Building a superpotential for an ion with a frozen exponential core, one function at a time

In the continuum in three dimensions, H = −½∇² + V(r) in atomic units, with V(r) = −3/r − 2(1/r + 1)e^(−2r). Bound the lowest level E with ℓ = 2 and with ℓ = 4 by factorizing H. Errors are relative to the binding energy.

Bounds are rounded outwards (lower ones down, upper ones up). Errors come from the printed numbers, unless stated otherwise.

For ℓ = 2 and any φ(r), let A = d/dr − 3/r + φ. On reduced radial functions H = ½A†A + L, where L = V + ½(φ′ + 6φ/r − φ²), so E ≥ inf L (Barta), as A†A ≥ 0. If the solution of Au = 0 has a finite norm and energy, it gives the upper bound ⟨L⟩. Maximizing inf L is a convex problem. Of 27 candidate terms, each step adds the one that does best and can be rounded and proved in interval arithmetic, with near ties going to the shorter formula. A few of the others, picked by rank, are compared with it, using unrounded and uncertified optima. The tables give each step's bounds, L at a few radii, and the time to round and prove the lower bound. Errors are measured from the middle of the node count's interval.

1. Alone, 1/(5 + r) leaves an error of 8.3%. Using e^(−0.1r) instead would make it 1.6 times as large, and using 1/√r instead would make it 2.0 times as large. With φ = 8.4/(5 + r), L = −3/r + 25.2/(r(5 + r)) − 39.48/(5 + r)² − 2e^(−2r)/r − 2e^(−2r) ≥ −0.578, tightest at r ≈ 2.6. Here u = r³ (5 + r)^(−8.4).
2. Adding r e^(−0.25r²) removes 59% of the error. That gain would be 92% as large with r e^(−r), 24% with a constant and under 1% with 1/√r. With φ = 9/(5 + r) − 0.16r e^(−0.25r²), L = −3/r + 27/(r(5 + r)) − 45/(5 + r)² − 0.56e^(−0.25r²) + 0.04r²e^(−0.25r²) − 2e^(−2r)/r − 2e^(−2r) + 1.44r e^(−0.25r²)/(5 + r) − 0.0128r²e^(−0.5r²) ≥ −0.552, tightest at r ≈ 1.6 and 3.3. Here u = r³ (5 + r)⁻⁹ exp(−0.32e^(−0.25r²)).
3. Adding e^(−0.2r) removes 33% of the error. That gain would be 86% as large with r/√(100 + r²), 55% with a constant and under 1% with 1/r. With φ = 13/(5 + r) − 0.1r e^(−0.25r²) − 0.91e^(−0.2r), φ′ = −13/(5 + r)² + 0.05(r² − 2)e^(−0.25r²) + 0.182e^(−0.2r) and L ≥ −0.546, tightest at r ≈ 3.4.
4. Adding 1/(10 + r) removes 99% of the error. That gain would be about as large with r e^(−0.1r). With φ = 34.47/(5 + r) − 0.025r e^(−0.25r²) − 3.5707e^(−0.2r) − 16.0133/(10 + r), φ′ = −34.47/(5 + r)² + 0.0125(r² − 2)e^(−0.25r²) + 0.71414e^(−0.2r) + 16.0133/(10 + r)² and L ≥ −0.534, tightest at r ≈ 2.0, 3.5 and 6.5.

A validated node count gives −0.533847566 < E < −0.533847564.
step | lower | error | upper | error | L(0.8) | L(1.9) | L(3) | L(4.4) | L(7) | time
1 | −0.578 | 8.3% | −0.515 | 3.5% | −0.401 | −0.554 | −0.573 | −0.520 | −0.403 | 20 ms
2 | −0.552 | 3.4% | −0.5246 | 1.7% | −0.469 | −0.548 | −0.550 | −0.532 | −0.420 | 30 ms
3 | −0.546 | 2.3% | −0.5315 | 0.44% | −0.538 | −0.536 | −0.544 | −0.533 | −0.452 | 60 ms
4 | −0.534 | 0.029% | −0.53384702 | 0.00010% | −0.53379 | −0.53398 | −0.53394 | −0.53376 | −0.53376 | 0.1 s

Refitting without one term multiplies the final unrounded error by 130 (1/(5 + r)), 22 (r e^(−0.25r²)), 110 (e^(−0.2r)) and 81 (1/(10 + r)). At step 4 the dual optimum (uncertified), the lowest-energy distribution that these terms can't rule out, puts probabilities 0.031, 0.345, 0.535 and 0.089 at r ≈ 0.883, 1.96, 3.54 and 6.43. Its ⟨r⟩ ≈ 3.17 and ⟨V⟩ ≈ −1.17 compare with the true 3.16 and −1.17.

For ℓ = 4, L = V + ½(φ′ + 10φ/r − φ²).

1. Alone, 1/(10 + r) leaves an error of 9.4%. Using e^(−0.05r) instead would make it 1.1 times as large, and using 1/√r instead would make it 1.2 times as large. With φ = 11/(10 + r), L = −3/r + 55/(r(10 + r)) − 66/(10 + r)² − 2e^(−2r)/r − 2e^(−2r) ≥ −0.197, tightest at r ≈ 7.9. Here u = r⁵ (10 + r)⁻¹¹.
2. Adding r e^(−0.04r²) removes 63% of the error. That gain would be 93% as large with r/(4 + r²). With φ = 11.6/(10 + r) − 0.09r e^(−0.04r²), L = −3/r − 0.495e^(−0.04r²) + 0.0036r²e^(−0.04r²) + 58/(r(10 + r)) − 0.00405r²e^(−0.08r²) + 1.044r e^(−0.04r²)/(10 + r) − 73.08/(10 + r)² − 2e^(−2r)/r − 2e^(−2r) ≥ −0.1864, tightest at r ≈ 4.8 and 9.5. Here u = r⁵ (10 + r)^(−11.6) exp(−1.125e^(−0.04r²)).
3. Adding e^(−0.1r) removes 47% of the error. That gain would be 99% as large with r e^(−0.01r²). With φ = 17/(10 + r) − 0.055r e^(−0.04r²) − 0.699e^(−0.1r), φ′ = −17/(10 + r)² + 0.0022(2r² − 25)e^(−0.04r²) + 0.0699e^(−0.1r) and L ≥ −0.1834, tightest at r ≈ 4.9 and 9.6.

A validated node count gives −0.180056 < E < −0.180055.
step | lower | error | upper | error | L(4) | L(6.4) | L(8.9) | L(12) | L(20) | time
1 | −0.197 | 9.4% | −0.1722 | 4.4% | −0.105 | −0.190 | −0.195 | −0.178 | −0.132 | 10 ms
2 | −0.1864 | 3.5% | −0.1761 | 2.2% | −0.1794 | −0.1825 | −0.1856 | −0.1794 | −0.1345 | 40 ms
3 | −0.1834 | 1.9% | −0.17937 | 0.38% | −0.1778 | −0.1811 | −0.1830 | −0.1796 | −0.1481 | 60 ms

At step 2 the dual optimum (uncertified), the lowest-energy distribution that these terms can't rule out, puts probabilities 0.126 and 0.874 at r ≈ 4.80 and 9.55. Its ⟨r⟩ ≈ 8.95 and ⟨V⟩ ≈ −0.353 compare with the true 9.16 and −0.360.

These factorizations alone put the excitation energy between 0.3504 and 0.3547.